The order of the levels of the soft-core Coulomb potential

In the continuum in three dimensions, H = −½∇² + V(r) in atomic units, with V(r) = −1/√(r² + 100). A level's label starts with its number of radial nodes plus ℓ + 1. In what order do the lowest levels come, and how short a proof does each step have?

Bounds are rounded outwards (lower ones down, upper ones up), and each staircase's heights away from the curve that it bounds, sometimes with an extra margin. Gaps between levels come from the printed numbers.

At a fixed energy ε, w = √r times the radial function obeys w″ = Qw in the variable ln r, with Q = (ℓ + ½)² + 2r²(V − ε). By Sturm's theorem its zeros count the sector's levels below ε, and raising Q can only remove zeros. So a staircase above Q can prove that one level is below ε, and a staircase below Q that the next is above. The table lists consecutive levels from a validated integration, with the running number of states, not counting spin. It then gives the gap to the next level, between the middles of their intervals and relative to the lower one's binding energy, a separating ε, and the fewest steps found for the two staircases, with at most 60 each and round radii.

level | E between | states | gap | ε | steps
1s | −0.06374 and −0.06373 | 1 | 28% | −0.055 | 7 + 3
2p | −0.04620 and −0.04619 | 4 | 20% | −0.043 | 11 + 8
2s | −0.03716 and −0.03715 | 5 | 11% | −0.035 | 25 + 8
3d | −0.03316 and −0.03315 | 10 | 15% | −0.031 | 11 + 12
3p | −0.02832 and −0.02831 | 13 | 16% | −0.026 | 16 + 4
4f | −0.023807 and −0.023806 | 20 | 0.58% | – | none found
3s | −0.023669 and −0.023668 | 21 | 9.5% | −0.0225 | 45 + 21
4d | −0.02142 and −0.02141 | 26 | 12% | −0.02 | 18 + 25
4p | −0.01883 and −0.01882 | 29 | – | – | –

Three of these pairs of staircases are written out below. On a step of height ±k², let a be k times its length in ln r. Then y = w′/w becomes k(y + k tanh a)/(k + y tanh a) for +k², and k(y − k tan a)/(k + y tan a) for −k². A finite first step starts w at y = k, and the last step adds a zero if it's entered with y < −k. A wall is an infinitely high step, which starts w at zero or ends the count. Each row gives the radius where a step ends, its height (proved in interval arithmetic), a, the new y and the zeros so far. The proof itself uses unrounded a and y.

For 2p < −0.043, Q = 2.25 + 0.086r² − 2r²/√(100 + r²), and a staircase above Q must give at least one zero:
r | height | a | y | zeros
4 | 2.26 | – | 1.503 | 0
5.7 | 0.66 | 0.2877 | 1.140 | 0
7.1 | −0.6 | 0.1701 | 0.8038 | 0
8.5 | −1.63 | 0.2298 | 0.4403 | 0
10 | −2.54 | 0.2590 | 0.01679 | 0
15 | −3.29 | 0.7354 | −1.611 | 0
17.5 | −1.8 | 0.2068 | −2.530 | 0
20 | 0.88 | 0.1253 | −3.634 | 0
24 | 7.48 | 0.4986 | −6.124 | 0
32 | 29.23 | 1.555 | 32.73 | 1
∞ | wall | – | – | 1

For 2s > −0.043, Q = 0.25 + 0.086r² − 2r²/√(100 + r²), and a staircase below Q must give at most one zero:
r | height | a | y | zeros
1.15 | 0.1 | – | 0.3162 | 0
2.2 | −0.28 | 0.3433 | 0.1047 | 0
3.2 | −0.83 | 0.3414 | −0.2103 | 0
4.4 | −1.63 | 0.4066 | −0.8181 | 0
6.2 | −2.98 | 0.5920 | −2.905 | 0
19.5 | −5.84 | 2.769 | −1.334 | 1
25.5 | −1.76 | 0.3559 | −2.918 | 1
∞ | 8.69 | – | k ≈ 2.948 | 1

For 3d < −0.031, Q = 6.25 + 0.062r² − 2r²/√(100 + r²), and a staircase above Q must give at least one zero:
r | height | a | y | zeros
6.2 | 6.26 | – | 2.502 | 0
8.5 | 2.1 | 0.4572 | 1.796 | 0
10.5 | −0.28 | 0.1118 | 1.257 | 0
12.5 | −2.12 | 0.2539 | 0.7185 | 0
14.5 | −3.58 | 0.2808 | 0.1556 | 0
20.5 | −4.54 | 0.7378 | −1.670 | 0
23.5 | −2.75 | 0.2265 | −2.673 | 0
27 | 0.81 | 0.1250 | −4.060 | 0
32 | 8.66 | 0.5000 | −7.451 | 0
45 | 43.95 | 2.260 | 9.669 | 1
∞ | wall | – | – | 1

For 3p > −0.031, Q = 2.25 + 0.062r² − 2r²/√(100 + r²), and a staircase below Q must give at most one zero:
r | height | a | y | zeros
3 | 1.08 | – | 1.039 | 0
4.2 | 0.09 | 0.1009 | 0.7930 | 0
5.3 | −0.98 | 0.2303 | 0.4723 | 0
6.3 | −2.01 | 0.2450 | 0.1087 | 0
7.4 | −3.16 | 0.2861 | −0.4069 | 0
8.7 | −4.48 | 0.3426 | −1.247 | 0
10.5 | −6.13 | 0.4656 | −3.335 | 0
23.5 | −9.16 | 2.438 | −0.3975 | 1
27.5 | −6.76 | 0.4087 | −1.631 | 1
32 | −2.56 | 0.2425 | −2.711 | 1
38 | 4.65 | 0.3706 | −3.511 | 1
∞ | 18.28 | – | k ≈ 4.276 | 1

For 3p < −0.026, Q = 2.25 + 0.052r² − 2r²/√(100 + r²), and a staircase above Q must give at least two zeros:
r | height | a | y | zeros
3.5 | 2.3 | – | 1.517 | 0
4.8 | 0.6 | 0.2447 | 1.158 | 0
5.8 | −0.7 | 0.1583 | 0.8392 | 0
6.9 | −1.8 | 0.2330 | 0.4535 | 0
8 | −3.1 | 0.2604 | −0.01467 | 0
9.2 | −4.4 | 0.2932 | −0.6492 | 0
10.5 | −5.8 | 0.3183 | −1.583 | 0
17 | −7.2 | 1.293 | 10.28 | 1
24.5 | −11.9 | 1.261 | −0.04680 | 1
27.5 | −10.1 | 0.3671 | −1.276 | 1
30 | −7.8 | 0.2430 | −2.220 | 1
33 | −4.2 | 0.1953 | −3.342 | 1
37 | 2.1 | 0.1658 | −4.996 | 1
43 | 14.7 | 0.5762 | −9.311 | 1
59 | 67 | 2.589 | 9.757 | 2
∞ | wall | – | – | 2

For 4f > −0.026, Q = 12.25 + 0.052r² − 2r²/√(100 + r²), and a staircase below Q must give no zeros:
r | height | a | y | zeros
10.5 | 2.77 | – | 1.664 | 0
14.5 | −0.7 | 0.2701 | 0.9240 | 0
33 | −2.75 | 1.364 | −1.908 | 0
∞ | 5.71 | – | k ≈ 2.390 | 0